Magnetization steps of spins 3/2 on a gyroelongated square bipyramid

All 10 sites have spin s = 3/2. H = Σ J Sᵢ·Sⱼ over 24 bonds:
J = 1 on the path 1–2–…–8, 1–4, 1–5, 1–6, 1–9, 2–6, 2–7, 2–9, 3–7, 3–8, 3–9, 4–8, 4–9, 5–8, 5–10, 6–10, 7–10, 8–10
Bound the lowest energy E(S) of each total spin. With M the total Sᶻ, which M are provably the ground state's in H − hM?

Bounds on E(S) are rounded outwards (lower ones down, upper ones up). Gaps, steps and percentages come from the printed numbers.

The polarized state has E(15) = 24×2.25 = 54. A magnon Σ uᵢS⁻ᵢ lowers this by ε if εuᵢ = Σⱼ J sⱼ(uᵢ − uⱼ). Here Σⱼ J sⱼ is 7.5 on {1…8} and 6 on {9,10}, which leads to ε(ε − 15/2)(ε − 21/2)²(ε² − (27/2)ε + 36)(ε² − 15ε + 207/4)² = 0. The largest ε is 10.5 (2-fold). With each spin split into 2s spins 1/2, magnons are bosons whose hard cores and SᶻSᶻ repulsion (J > 0) only raise the energy, so E(15 − k) ≥ 54 − 10.5k, and ε is the saturation field. A mode with this ε has u = 1 on {1,3} and −1 on {2,4}, and 0 elsewhere.

For S = 9, split H − 7.25M into solvable pieces and their symmetry images, whose minima add up to a lower bound. S(A) sums the spins on the sites A. M′ is a piece's own M:
  0.25 S(1,2,6)² − 1.25M′ is least at spin 3/2: 0.25×3.75 − 1.25×(3/2) = −0.9375 [8 images]
  0.25 S(1,2,9)² − 1.75M′ is least at spin 5/2: 0.25×8.75 − 1.75×(5/2) = −2.1875 [8 images]
Bonds in several pieces get their full J: 2×0.5 = 1 on 1–2, 1–5, 1–9 (and bonds equivalent by symmetry). The pieces' fields total 2×1.75 + 3×1.25 = 7.25 on 1…8; 4×1.75 = 7 on 9, 10. The field missing on single spins costs at most 2×0.25×(3/2) = 0.75. Subtract the squares' s(s+1) terms, 45. The sum is −8×0.9375 − 8×2.1875 − 0.75 − 45 = −70.75, so at M = S, E(S) ≥ −70.75 + 7.25S.

A moment bound minimizes ⟨H⟩ requiring only ⟨O†O⟩ ≥ 0 for spin polynomials O of a given degree (at degree 3, scalars and vectors on connected sites), and that S² acts as S(S+1) in the moments used. From degree 2 it also uses two facts about a sector's lowest state: ⟨[H, Sᵢ·Sⱼ×Sₖ]⟩ = 0, and ⟨[O, [H, O]]⟩ ≥ 0 for O = Σ c Sᵢ·Sⱼ. At S = 9 the sizes are 7 (<0.1 s), 99 (<0.1 s) and 868 (1 s) moments. Certified bounds on E(S), with the pieces retuned for each S:
S | multiplets | magnons ≥ | pieces ≥ | degree 1 ≥ | degree 2 ≥ | degree 3 ≥ | trial ≤
14 | 9 | 43.500 | 42.750 | 32.843 | 43.233 | 43.499 | 43.500
13 | 45 | 33.000 | 31.500 | 23.312 | 33.222 | 33.449 | 33.459
12 | 165 | 22.500 | 20.750 | 14.531 | 23.970 | 24.226 | 24.393
11 | 485 | 12.000 | 11.000 | 6.499 | 15.476 | 15.750 | 15.828
10 | 1197 | 1.500 | 2.250 | −0.834 | 7.741 | 8.021 | 8.240
9 | 2553 | −9.000 | −5.500 | −7.501 | 0.754 | 1.037 | 1.173
8 | 4785 | −19.500 | −12.750 | −13.501 | −5.496 | −5.206 | −4.915
7 | 7965 | −30.000 | −20.000 | −18.834 | −11.031 | −10.731 | −10.468
6 | 11,845 | −40.500 | −25.000 | −23.501 | −15.864 | −15.563 | −15.164
5 | 15,753 | −51.000 | −30.000 | −27.501 | −19.999 | −19.701 | −19.314
4 | 18,657 | −61.500 | −34.500 | −30.834 | −23.441 | −23.143 | −22.760
3 | 19,425 | −72.000 | −38.000 | −33.501 | −26.191 | −25.885 | −25.468
2 | 17,225 | −82.500 | −41.000 | −35.501 | −28.246 | −27.926 | −27.547
1 | 11,925 | −93.000 | −42.000 | −36.834 | −29.604 | −29.268 | −29.015
0 | 4269 | −103.500 | −42.000 | −37.501 | −30.273 | −29.906 | −29.714

Relative to the spectrum's width, about 54 + 29.714 = 83.714, the worst gaps to the trial energies are 88% for magnons (at S = 0), 16% for pieces (at S = 2), 13% for degree 1 (at S = 14), 0.86% for degree 2 (at S = 3) and 0.50% for degree 3 (at S = 3).

M = S is lowest wherever its trial energy − hS is below the lower bound − hS′ of every other spin S′. That proves these steps below saturation:
  M = 0 between h = 0 and −29.268 + 29.714 = 0.446
  M = 1 between h = −29.015 + 29.906 = 0.891 and −27.926 + 29.015 = 1.089
  M = 7 between h = −10.468 + 15.563 = 5.095 and −5.206 + 10.468 = 5.262
  M = 8 between h = −4.915 + 10.731 = 5.816 and 1.037 + 4.915 = 5.952
  M = 9 between h = 1.173 + 5.206 = 6.379 and 8.021 − 1.173 = 6.848
  M = 10 between h = 8.24 − 1.037 = 7.203 and 15.75 − 8.24 = 7.51
  M = 11 between h = 15.828 − 8.021 = 7.807 and 24.226 − 15.828 = 8.398
  M = 12 between h = 24.393 − 15.75 = 8.643 and 33.449 − 24.393 = 9.056
  M = 13 between h = 33.459 − 24.226 = 9.233 and 43.5 − 33.459 = 10.041
  M = 14 between h = 43.5 − 33.449 = 10.051 and 54 − 43.5 = 10.5
The widest of these, at 13/15 of the full M, spans 7.7% of the saturation field. The table leaves M = 2, 3, 4, 5 and 6 undecided.